Extended Bose–Hubbard model on the two-sublattice honeycomb lattice at filling 1/2

Each site of the infinite two-sublattice honeycomb lattice (every bond joins an A to a B) holds any number of bosons, n = b†b. An A site (1/2 of all) has 3 neighbours, and a B site has 3 neighbours.
H = −Σ_⟨ij⟩ K_ij + 6 Σ_⟨ij⟩ n_i n_j + Σ u_i, with K_ij = b_i†b_j + h.c. and u = 15n(n − 1), to which B sites add 30n.
Bound e, the lowest energy per site at mean density ⟨n⟩ = 1/2.

Bounds and percentage ranges are rounded outwards (lower ends down, upper ends up). Gaps and other percentages come from the printed numbers.

Anderson's bound writes H as a sum of overlapping cluster Hamiltonians h, each at least its lowest level. Single bonds need no chemical potential here. Each h conserves N = Σ n, so small N can be diagonalized (levels at or near the minimum are rounded down, to certified floors). For the tail of large N, h is bounded by a sum of one-site floors, since ±K_ij ≤ n_i + n_j, and n_i n_j ≥ 0.
A bond, from A to B, has h = −K₁₂ + 6n₁n₂ + (1/3)u₁ + (1/3)u₂. On |0, 2⟩, |1, 1⟩, |2, 0⟩ it is [30, −√2, 0; −√2, 16, −√2; 0, −√2, 10]. For N = 0…2 the lowest levels are 0, −0.0991, 9.679. For whole n the floor is 5n² − 6n ≥ 9n − 10 on A and 5n² + 4n ≥ 9n on B, so h ≥ 9N − 10, which is at least 8 from N = 2 on. So e ≥ 3/2 × (−0.0991) ≥ −0.149.

For the star of bonds around an A site, let h be 0.37u − 7.72n at the centre, plus the mean of 0.48u − 19.9n − 0.42K + 5.76n n_centre over its 3 neighbours. For N = 0…6 the lowest levels are 0, −7.73, −7.692, −7.616, −7.5, −2.694, 2.146. For whole n the floor is 5.55n² − 13.69n ≥ 4n − 13.18 on the centre and 2.4n² − (328/75)n ≥ 4n − 536/75 on each of 3 tips, so h ≥ 4N − 34.62, which is at least −6.62 from N = 7 on.
For the star of bonds around a B site, let h be 0.52u + 12.09n at the centre, plus the mean of 0.63u − 0.09n − 2.58K + 12.24n n_centre over its 3 neighbours. For N = 0…3 the lowest levels are 0, −0.11, −0.1537, −0.1527. For whole n the floor is 7.8n² + 17.31n ≥ 6n on the centre and 3.15n² − 4.04n ≥ 6n − 7.48 on each of 3 tips, so h ≥ 6N − 22.44, which is at least 1.56 from N = 4 on.
The stars add up to H with u replaced by u − 7.81n, so e ≥ 3.905 + 1/2 × (−7.73) + 1/2 × (−0.1537) ≥ −0.037.

Trial states bound e from above. The best Gutzwiller product of one-site states that was found has n = 1 on A, and n = 0 on B. On-site energy 0, neighbours' interaction 0 and hopping 0 give, allowing 0.001 for rounding errors, e ≤ 0.001. Products of clusters of 2 sites, holding 1/3 of the bonds, give −0.011. Those of 4 sites, holding 1/2 of the bonds, give −0.017.

In the table, a cluster's bonds first have equal weights within a class, each with its share of its ends. Then each u, n, K_ij and n_i n_j gets its own weight. The chemical potential is optimized for every entry. Sectors up to the listed N are certified one by one, on symmetric states, which hold the lowest level by Perron–Frobenius. A double star is a bond and every bond that touches it. A ball of radius 2 has the sites within two steps of one, and their bonds. Gaps from the reweighted bounds to −0.017 are relative to T = 0.0358, the size of the hopping energy in the cluster product.
clusters | sites | N ≤ | states in the largest sector | e ≥ (equal) | e ≥ (reweighted) | gap | seconds
bonds | 2 | 24 | 25 | −0.149 | −0.149 | 369% | 0.1
stars | 4, 4 | 6 | 23 | −0.059 | −0.037 | 56% | 0.3
double stars | 6 | 8 | 483 | −0.054 | −0.037 | 56% | 0.7
hexagons | 6 | 8 | 242 | −0.058 | −0.058 | 115% | 0.1
balls of radius 2 | 10, 10 | 12 | 13052 | −0.051 | −0.036 | 53% | 8

Once averaged over the lattice's symmetries, a state has the same ⟨n⟩, ⟨u⟩ and ⟨K⟩ throughout each class, and reweighting exploits that. The optimum of the equally weighted balls of radius 2 has these uncertified averages:
part | averages | its best share of the class's u or K
α: 1 A site of degree 3 | ⟨n⟩ = 1.00, ⟨u⟩ = 0.002 | 0.20
β: 3 B sites of degree 3 | ⟨n⟩ = 0.003, ⟨u⟩ = 0.093 | 0.49
γ: 6 A sites of degree 1 | ⟨n⟩ = 1.00, ⟨u⟩ = 0.001 | 0.25
3 bonds α–β | ⟨K⟩ = 0.05 | 0.22
6 bonds β–γ | ⟨K⟩ = 0.07 | 0.34
δ: 1 B site of degree 3 | ⟨n⟩ = 0.002, ⟨u⟩ = 0.051 | 0.10
ε: 3 A sites of degree 3 | ⟨n⟩ = 1.00, ⟨u⟩ = 0.0001 | 0.55
ζ: 6 B sites of degree 1 | ⟨n⟩ = 0.002, ⟨u⟩ = 0.053 | 0.41
3 bonds δ–ε | ⟨K⟩ = 0.05 | 0.30
6 bonds ε–ζ | ⟨K⟩ = 0.08 | 0.14
After reweighting, ⟨u⟩ = 0.001 on A sites, ⟨u⟩ = 0.052 on B sites and ⟨K⟩ = 0.05 on bonds. Leaving the weights of n, of u or of the bonds unoptimized gives −0.037, −0.036 or −0.039. With all weights free, also making equivalent sites agree on every P(n) up to n = 4 adds nothing visible. Thus −0.036 ≤ e ≤ −0.017, and the Gutzwiller bound is too high by 50% to 104% of T.

With the hopping scaled by s, using reweighted double stars (the Gutzwiller bound stays at 0.001):
s | e ≥
1/4 | −0.003
1/2 | −0.009
3/4 | −0.021
5/4 | −0.057
3/2 | −0.083
2 | −0.150
As e is concave in s, the true hopping energy at s = 1 is at least (−0.083 + 0.017)/0.5 = −0.132 and at most (−0.017 + 0.003)/0.75 < −0.018.